The hyperfine ground state of a copper complex with 5 nuclei

A spin 1/2, S₁, has H = Σ A S₁·I (model values, MHz) with 1 × ¹⁴N (I = 1, A = 5), 1 × ³⁵Cl (I = 3/2, A = 4), 2 × ³⁵Cl (I = 3/2, A = 1) and 1 × ⁶³Cu (I = 3/2, A = −15). Bound the lowest energy E₀.

Bounds are rounded outwards (lower ones down, upper ones up), term by term in the sums for δ. Errors come from the printed bounds.

E₀ is at least the sum of the minima of H's parts, and for spins a ≤ b a dot product lies between −a(b+1) and ab. Nucleus by nucleus, E₀ ≥ −5×(1/2)×(1 + 1) − 4×(1/2)×(3/2 + 1) − 2×1×(1/2)×(3/2 + 1) − 15×(1/2)×(3/2) = −23.75.

Call the groups' total spins S₂ to S₅. A star of bonds has no sign problem, so by Perron–Frobenius the ground state has each at its largest size, K = 1 for S₂, 3/2 for S₃, 2×3/2 = 3 for S₄ and 3/2 for S₅. Lieb–Mattis gives its total spin, S = |1 + 3/2 + 3 − 3/2 − 1/2| = 7/2. The collinear state gives E₀ ≤ −(1/2)×(5×1 + 4×3/2 + 1×3 + 15×3/2) = −18.25, and group by group E₀ ≥ −5×(1/2)×(1 + 1) − 4×(1/2)×(3/2 + 1) − 1×(1/2)×(3 + 1) − 15×(1/2)×(3/2) = −23.25.

Slice the couplings into nested layers, each with one coupling to a sum of spins S(…):
  S₁·S₂ ≥ −1×(1/2)×(1 + 1) = −1
  3 S₁·S(2,3) ≥ −3×(1/2)×(5/2 + 1) = −5.25
  S₁·S(2,3,4) ≥ −1×(1/2)×(11/2 + 1) = −3.25
  −15 S₁·S₅ ≥ −15×(1/2)×(3/2) = −11.25
So E₀ ≥ −20.75.

The negative couplings give at least −11.25, and the positive ones can be treated better. For spin 1/2 and A > 0 the ground state has every group up and the central spin down, mixed with single flip-flops. Its energy is −ΣAK/2 − δ, where the secular equation reads δ = Σ A²K/(2ΣAK + 2δ − A). Here 2ΣAK = 28 and A²K = 5²×1 = 25, 4²×3/2 = 24, 1²×3 = 3. The right side falls with δ, so upper and lower bounds alternate, starting from half the largest A:
  δ ≤ 2.5 gives δ ≥ 25/28 + 24/29 + 3/32 ≥ 0.892 + 0.827 + 0.093 = 1.812
  δ ≥ 1.812 gives δ ≤ 25/26.624 + 24/27.624 + 3/30.624 ≤ 0.94 + 0.869 + 0.098 = 1.907
  δ ≤ 1.907 gives δ ≥ 25/26.814 + 24/27.814 + 3/30.814 ≥ 0.9323 + 0.8628 + 0.0973 = 1.8924
  δ ≥ 1.8924 gives δ ≤ 25/26.7848 + 24/27.7848 + 3/30.7848 ≤ 0.9334 + 0.8638 + 0.0975 = 1.8947
So E₀ ≥ −11.25 − (28/4 + 1.8947) = −20.1447.

From above, couple spins of sizes a and b to c (a ⊗ b → c), step by step. In a coupled state Sᵢ acts as gᵢS(X) (projection theorem), with g = 1 at first. Joining X to Y adds the energy G times the product S(X)·S(Y), where G = Σ A gᵢgⱼ over the bonds between them:
  Align S(1,5) to 2: g = 1/4 for spin 1/2 and 3/4 for spin 3/2, inner bonds −15×0.75 = −11.25.
  Align S(2,3,4) to 11/2: g = 2/11 for spin 1, 3/11 for spin 3/2 and 6/11 for spin 3.
  S(1,5) with S(2,3,4), 2 ⊗ 11/2 → 7/2: product (15.75 − 6 − 35.75)/2 = −13, G = 5×(2/11)×(1/4) + 4×(1/4)×(3/11) + 1×(1/4)×(6/11) = 7/11, energy −91/11.
So E₀ ≤ −11.25 − 91/11 = −859/44, with S = 7/2.

Diagonalizing 48 states certifies −20.013 ≤ E₀ ≤ −20.012 MHz. Measured from the upper end, and relative to the 1.762 that it gains below the collinear state, the errors are 212% for nuclei, 184% for groups, 42% for layers, 7.5% for δ and 28% for the coupled state. At total Sᶻ = 7/2, ⟨Sᶻ⟩ ≈ −0.343 for S₁, 0.767 for S₂, 1.210 for S₃, 2.922 for S₄ and −1.056 for S₅.